Density-matrix bounds for triplet H₂BB as the B2–H1 bond stretches, (6e, 6o)

The model geometry, chosen for the triplet, is planar C2v, with these bond lengths in Å: B1–B2 1.60; B2–H1, B2–H2 1.21. Angle: H1–B2–H2 122°. From there B2–H1 is set to r = 1, 1.21, 1.5, 1.8, 2.1, 2.4 and 3 Å, the pieces moving rigidly. At each point H is the Coulomb Hamiltonian of 6 electrons in the 6 natural orbitals of a ³A″ CASSCF/cc-pVDZ solution, with 3 inner orbitals (3 a′) kept full. This finite model is defined by its integrals in double precision, and its lower bounds say nothing about the continuum.

Orbitals at 1.21 Å (Cs labels; main atomic weights):
1 (a′): σ(B–H); H 1s 50%, B2 2s 26%
2 (a′): σ(B–H); B2 2p 50%, H 1s 46%
3 (a″): π(B1–B2); B1 2p 75%, B2 2p 25%
4 (a′): on B1; B1 2p 63%, B1 2s 33%
5 (a′): σ*(B–H); H 1s 47%, B2 2s 36%
6 (a′): σ*(B–H); H 1s 53%, B2 2p 42%

E(r) is H's lowest triplet eigenvalue, in millihartree (mEh) from −50.389 hartree. The correlation energy will mean its depth below Φ, the high-spin determinant of these orbitals with most weight in that state. How do the lower bounds hold up along this path, and what do they prove about its shape?

Energy bounds are rounded outwards (lower ones down, upper ones up). The gaps and percentages that follow come from the printed numbers, and are rounded up where marked ≤.

⟨H⟩ is linear in the one- and two-electron density matrices (the moments), so its minimum under conditions that every state obeys is a lower bound, here certified in interval arithmetic. The minimizing moments are called the optimum. With annihilators a, occupations n = a†a and their total N, ⟨B†B⟩ ≥ 0 for any linear combination B of monomials aa (D), a†a† (Q) or a†a (G). For aaa (T1) or a†aa (T2), the three-electron terms cancel in ⟨B†B + BB†⟩ ≥ 0. With S_z = S = 1, the sum rules are ⟨X(N↑ − 4)⟩ = ⟨X(N↓ − 2)⟩ = ⟨XS₊⟩ = 0 for X = 1 or a†a.

Full CI gives the trial state Ψ (³A″), which is numerically exact, so the gaps below are the lower bounds' own slack.
r | natural occupations | weight of Φ | correlation energy | E ≤
1 Å | 1.99 1.98 1.00 1.00 0.02 0.01 | 0.99 | 24.2 | 1.804
1.21 Å | 1.98 1.98 1.00 1.00 0.02 0.02 | 0.98 | 28.2 | −28.222
1.5 Å | 1.98 1.96 1.00 1.00 0.04 0.02 | 0.97 | 35.4 | −8.688
1.8 Å | 1.98 1.92 1.00 1.00 0.08 0.02 | 0.95 | 45.5 | 27.983
2.1 Å | 1.98 1.84 1.00 1.00 0.16 0.02 | 0.91 | 59.2 | 60.853
2.4 Å | 1.98 1.71 1.00 1.00 0.29 0.02 | 0.84 | 77.8 | 84.641
3 Å | 1.98 1.35 1.00 1.00 0.65 0.02 | 0.60 | 128 | 106.029
At 3 Å, Φ is a poor reference. It may lie well above the Hartree–Fock determinant, which would make the relative gaps there look smaller.

Lower bounds, with each gap as a share of the correlation energy:
r | DQ | DQG | DQG+T1 | DQG+T1+T2
1 Å | −8.84 (44%) | 1.024 (3.2%) | 1.795 (0.037%) | 1.803 (≤ 0.0042%)
1.21 Å | −44.78 (59%) | −29.010 (2.8%) | −28.237 (0.053%) | −28.224 (≤ 0.0071%)
1.5 Å | −28.51 (56%) | −9.537 (2.4%) | −8.714 (0.073%) | −8.689 (≤ 0.0029%)
1.8 Å | 8.23 (43%) | 27.025 (2.1%) | 27.944 (0.086%) | 27.981 (≤ 0.0044%)
2.1 Å | 34.8 (44%) | 59.722 (1.9%) | 60.803 (0.084%) | 60.850 (0.0051%)
2.4 Å | 23.0 (79%) | 83.317 (1.7%) | 84.575 (0.085%) | 84.637 (0.0051%)
3 Å | 24.9 (63%) | 104.835 (0.93%) | 105.924 (0.082%) | 106.025 (0.0031%)
mean seconds | 0.1 | 0.2 | 0.4 | 2.4

Next is the DQG optimum, uncertified. An eigenvalue is the least value of a condition's mean square over B with coefficients of norm 1 (– if above −10⁻⁵).
r | DQG gap | largest difference from Ψ's occupations | T1 eigenvalue | T2 eigenvalue | gap closed by T1
1 Å | 0.780 | 0.0006 | −0.00092 | −0.0015 | 99%
1.21 Å | 0.788 | 0.0014 | −0.0012 | −0.0020 | 98%
1.5 Å | 0.849 | 0.0009 | −0.0017 | −0.0028 | 97%
1.8 Å | 0.958 | 0.0011 | −0.0023 | −0.0037 | 96%
2.1 Å | 1.131 | 0.0018 | −0.0030 | −0.0046 | 96%
2.4 Å | 1.324 | 0.0017 | −0.0039 | −0.0058 | 95%
3 Å | 1.194 | 0.0097 | −0.0049 | −0.0067 | 91%

At 1.21 Å, Ψ has the leading weights |221100⟩ 0.982, |111111⟩ 0.0075, |201102⟩ 0.0036 (digits are occupations of that point's natural orbitals, in order). The DQG optimum violates T1, for example on orbitals 1, 2 [σ(B–H)] and 5 [σ*(B–H)]. Take B₁ = a₅↑a₂↓a₂↑ and B₂ = a₅↑a₁↓a₁↑ (braces are anticommutators).
rounded mean of | Ψ | DQG
{B₁†, B₁} = n₂↑n₂↓n₅↑ + (1−n₂↑)(1−n₂↓)(1−n₅↑) = 1 − n₂↑ − n₂↓ − n₅↑ + n₂↑n₂↓ + n₂↑n₅↑ + n₂↓n₅↑ | 0.0071 | 0.0080
{B₂†, B₂} = n₁↑n₁↓n₅↑ + (1−n₁↑)(1−n₁↓)(1−n₅↑) | 0.0030 | 0.0024
{B₁†, B₂} = [n₅↑ + (1−n₅↑)]a†₂↑a†₂↓a₁↓a₁↑ = a†₂↑a†₂↓a₁↓a₁↑ | 0.0044 | 0.0052
In the last column the cross term's size exceeds the Cauchy–Schwarz limit √(0.0080×0.0024) = 0.0044. For B = B₁ − 2B₂, ⟨B†B + BB†⟩ = 0.0080 + 4×0.0024 − 4×0.0052 = −0.0032, against 0.0015 in Ψ. Alone, this 2×2 block gives E ≥ −28.934, closing 9.6% of the gap.

That optimum also violates T2, for example on orbitals 1, 2 [σ(B–H)] and 5, 6 [σ*(B–H)]. Take B₁ = a†₆↑a₅↓a₂↑ and B₂ = a†₅↑a₅↓a₁↑.
rounded mean of | Ψ | DQG
{B₁†, B₁} = n₂↑n₅↓(1−n₆↑) + (1−n₂↑)(1−n₅↓)n₆↑ = n₆↑ + n₂↑n₅↓ − n₂↑n₆↑ − n₅↓n₆↑ | 0.0072 | 0.0079
{B₂†, B₂} = n₁↑(1−n₅↑)n₅↓ + (1−n₁↑)n₅↑(1−n₅↓) | 0.0041 | 0.0027
{B₁†, B₂} = −[n₅↓ + (1−n₅↓)]a†₂↑a†₅↑a₆↑a₁↑ = −a†₂↑a†₅↑a₆↑a₁↑ | 0.0053 | 0.0055
In the last column the cross term's size exceeds the Cauchy–Schwarz limit √(0.0079×0.0027) = 0.0046. For B = B₁ − 2B₂, ⟨B†B + BB†⟩ = 0.0079 + 4×0.0027 − 4×0.0055 = −0.0033, against 0.0024 in Ψ. Alone, this 2×2 block gives E ≥ −28.963, closing 6.0% of the gap.

At 2.4 Å, where the DQG gap is largest in mEh, Ψ has the leading weights |221100⟩ 0.839, |201120⟩ 0.131, |211110⟩ 0.012. The DQG optimum violates T1, for example on orbitals 1 [σ(B2–H2)], 2 [σ(B2–H1)], 5 [σ*(B2–H1)] and 6 [σ*(B2–H2)]. Take B₁ = a₆↑a₂↓a₁↑ and B₂ = a₆↑a₅↑a₁↓.
rounded mean of | Ψ | DQG
{B₁†, B₁} = n₁↑n₂↓n₆↑ + (1−n₁↑)(1−n₂↓)(1−n₆↑) = 1 − n₁↑ − n₂↓ − n₆↑ + n₁↑n₂↓ + n₁↑n₆↑ + n₂↓n₆↑ | 0.0008 | 0.0002
{B₂†, B₂} = n₁↓n₅↑n₆↑ + (1−n₁↓)(1−n₅↑)(1−n₆↑) | 0.0000 | 0.0000
{B₁†, B₂} = [n₆↑ + (1−n₆↑)]a†₁↑a†₂↓a₅↑a₁↓ = a†₁↑a†₂↓a₅↑a₁↓ | −0.0001 | −0.0011
For B = B₁ + B₂, the last column gives ⟨B†B + BB†⟩ = 0.0002 + 0.0000 − 2×0.0011 = −0.0020, against 0.0006 in Ψ. Alone, this 2×2 block gives E ≥ 83.325, closing 0.6% of the gap.

That optimum also violates T2, for example on orbitals 1 [σ(B2–H2)], 2 [σ(B2–H1)], 5 [σ*(B2–H1)] and 6 [σ*(B2–H2)]. Take B₁ = a†₁↓a₆↓a₂↑ and B₂ = a†₁↓a₅↓a₁↑.
rounded mean of | Ψ | DQG
{B₁†, B₁} = (1−n₁↓)n₂↑n₆↓ + n₁↓(1−n₂↑)(1−n₆↓) = n₁↓ − n₁↓n₂↑ − n₁↓n₆↓ + n₂↑n₆↓ | 0.1450 | 0.1451
{B₂†, B₂} = n₁↑(1−n₁↓)n₅↓ + (1−n₁↑)n₁↓(1−n₅↓) | 0.0007 | 0.0000
{B₁†, B₂} = [(1−n₁↓) + n₁↓]a†₂↑a†₆↓a₅↓a₁↑ = a†₂↑a†₆↓a₅↓a₁↑ | 0.0069 | 0.0112
In the last column B₂ has a mean square of about zero, which by Cauchy–Schwarz leaves no room for such a cross term. For B = B₁ − 9B₂, ⟨B†B + BB†⟩ = 0.1451 + 81×0.0000 − 18×0.0112 = −0.0565, against 0.0775 in Ψ. Alone, this 2×2 block gives E ≥ 83.322, closing 0.4% of the gap.

At 3 Å, Ψ has the leading weights |221100⟩ 0.596, |201120⟩ 0.247, |211110⟩ 0.140. The DQG optimum violates T1, for example on orbitals 1 [σ(B2–H2)], 2 [σ(B2–H1)], 5 [σ*(B2–H1)] and 6 [σ*(B2–H2)]. Take B₁ = a₆↑a₂↓a₁↑ and B₂ = a₆↑a₅↑a₁↓.
rounded mean of | Ψ | DQG
{B₁†, B₁} = n₁↑n₂↓n₆↑ + (1−n₁↑)(1−n₂↓)(1−n₆↑) = 1 − n₁↑ − n₂↓ − n₆↑ + n₁↑n₂↓ + n₁↑n₆↑ + n₂↓n₆↑ | 0.0012 | 0.0003
{B₂†, B₂} = n₁↓n₅↑n₆↑ + (1−n₁↓)(1−n₅↑)(1−n₆↑) | 0.0002 | −0.0004
{B₁†, B₂} = [n₆↑ + (1−n₆↑)]a†₁↑a†₂↓a₅↑a₁↓ = a†₁↑a†₂↓a₅↑a₁↓ | 0.0000 | 0.0016
The last column's −0.0004 for B₂ is already impossible, and the cross term makes it worse. For B = B₁ − B₂, ⟨B†B + BB†⟩ = 0.0003 − 0.0004 − 2×0.0016 = −0.0033, against 0.0014 in Ψ. Alone, this 2×2 block, the better of two tried, gives E ≥ 104.848, closing 1.1% of the gap.

One point's lower bound and another's upper bound enclose E(3 Å) − E(1.21 Å), which the trial energies put at 134.251.
conditions | at least | at most | width over that
DQG | 104.835 − (−28.222) = 133.057 | 106.029 − (−29.010) = 135.039 | 1.5%
DQG+T1 | 105.924 − (−28.222) = 134.146 | 106.029 − (−28.237) = 134.266 | 0.089%
DQG+T1+T2 | 106.025 − (−28.222) = 134.247 | 106.029 − (−28.224) = 134.253 | 0.0045%
DQG proves that 1.21 Å is the lowest of these points in this orbital space, whereas DQ cannot rule out 1.5 Å.